A donor in a parabolic wire and a parallel magnetic field

The confinement has ω_x = 0.5 and ω_y = 1, and B = 0.5 lies along z. In effective atomic units and without spin, H = ½(p + A)² + 0.125x² + ½y² − 1/r, with A = (−(1/3)y, (1/6)x, 0). Enclose E, the lowest level with odd parity under (x, y) → (−x, −y) and even parity under z → −z, in the 3D continuum.

Bounds, including intermediate ones, are rounded outwards (lower ones down, upper ones up). Gaps and percentages come from the printed numbers.

Expanded, H = H₀ − 1/r with H₀ = ½p² + (5/36)x² + (5/9)y² + (1/6)x p_y − (1/3)y p_x. Its normal modes have Ω⁴ − 1.5Ω² + 0.25 = 0, or Ω = 0.4370 and 1.144, with one quantum of 0.4370 for the odd parity, and motion along z is free. So its spectrum in the sector starts at E₀ ≈ 1.228.

By the diamagnetic inequality, 0.34(p + A)² − 1/r ≥ −0.5/0.68. The rest of H is at least 0.7010, so E ≥ −0.0343. Giving 0.185p² to the attraction puts its level n = 2 at −0.125/0.37. Then H₀ − 0.185p² has Ω⁴ − (71/72)Ω² + 0.08670 = 0, or Ω = 0.31237 and 0.94262, with one quantum of 0.31237 for the odd parity, so it's at least 0.9398. Together, E ≥ 0.6019. From above, the trial function r e^(−λr) with nℓ, m = 2p, −1 has ⟨H⟩ = 0.5λ² − 0.5λ − 0.25 + (25/12)/λ², and λ = 1.6 gives E ≤ 1.0439.

To prove E ≥ ε, show that H − ε has no negative eigenvalue. For a share t of the kinetic energy, write H − ε = [t(p² + λ²)/2 − 1/r] + W. The bracket is diagonal in the Sturmians, which are Coulomb functions with the common exponent λ and ⟨1/r⟩ = 1. Its entries are tλn − 1, with n = radial nodes + ℓ + 1, so only the first few are negative. If W ≥ 0, then W ≥ WP(PWP)⁻¹PW for any projector P (Aronszajn), and with P on a few Sturmians that leaves a finite matrix.

Now P takes all Sturmians with n ≤ N. The upper bound is Rayleigh–Ritz's in the same shells, with its own λ, and both are checked in interval arithmetic.
N | functions | λ | t | lower | upper | gap/binding | seconds, given λ
2 | 2 | 1.8 | 0.24 | 0.656 | 0.93 | 0.54 | 0.01
3 | 4 | 2.3 | 0.165 | 0.667 | 0.85 | 0.36 | 0.02
4 | 10 | 2 | 0.195 | 0.690 | 0.762 | 0.14 | 0.02
6 | 28 | 2 | 0.189 | 0.7103 | 0.7259 | 0.031 | 0.03
8 | 60 | 2.5 | 0.132 | 0.7177 | 0.7216 | 0.0077 | 0.05
11 | 140 | 3 | 0.097 | 0.71979 | 0.72038 | 0.0012 | 0.07
15 | 336 | 2.5 | 0.132 | 0.720148 | 0.720190 | 8.3e-5 | 0.8
17 | 480 | 2.5 | 0.132 | 0.720166 | 0.720180 | 2.8e-5 | 2
With E₀ ≈ 1.2275854, the binding energy obeys 0.507405 ≤ E₀ − E ≤ 0.507420, and relative gaps use its lower end. The earlier lower bounds fall short of the best upper one by 149% (diamagnetic inequality) and 23% (shared kinetic energy).

Keeping only the lowest angular momenta, at N = 11 and the same λ, with t searched afresh:
max ℓ | its weight in ψ at N = 17 (uncertified) | lower | upper
1 | 0.9076 | 0.673 | 0.814
3 | 0.0814 | 0.706 | 0.736
5 | 0.0094 | 0.7168 | 0.7234
7 | 0.0014 | 0.7191 | 0.72092

The best Ritz function's moments (uncertified), with the first trial's in brackets, are ⟨1/r⟩ ≈ 0.621 (0.800), ⟨x²⟩ ≈ 2.02 (1.17), ⟨y²⟩ ≈ 0.577 (1.17), ⟨z²⟩ ≈ 1.62 (0.586) and ⟨L_z⟩ ≈ −0.734 (−1.00).

Other levels, bounded the same way:
sector | level | lower | upper | level − E ≥ | ≤
even m, even in z | 1 | −0.14732 | −0.14731 | −0.86750 | −0.86747
even m, odd in z | 1 | 0.5088 | 0.5108 | −0.2114 | −0.2093
odd m, odd in z | 1 | 1.0021 | 1.0096 | 0.2819 | 0.2895

Varying a factor on the confining frequencies:
factor | E₀ | binding at least | at most
0.3 | 0.4117 | 0.37859 | 0.37860
0.7 | 0.8578 | 0.45504 | 0.45506
1 | 1.228 | 0.50740 | 0.50742
1.4 | 1.729 | 0.56835 | 0.56849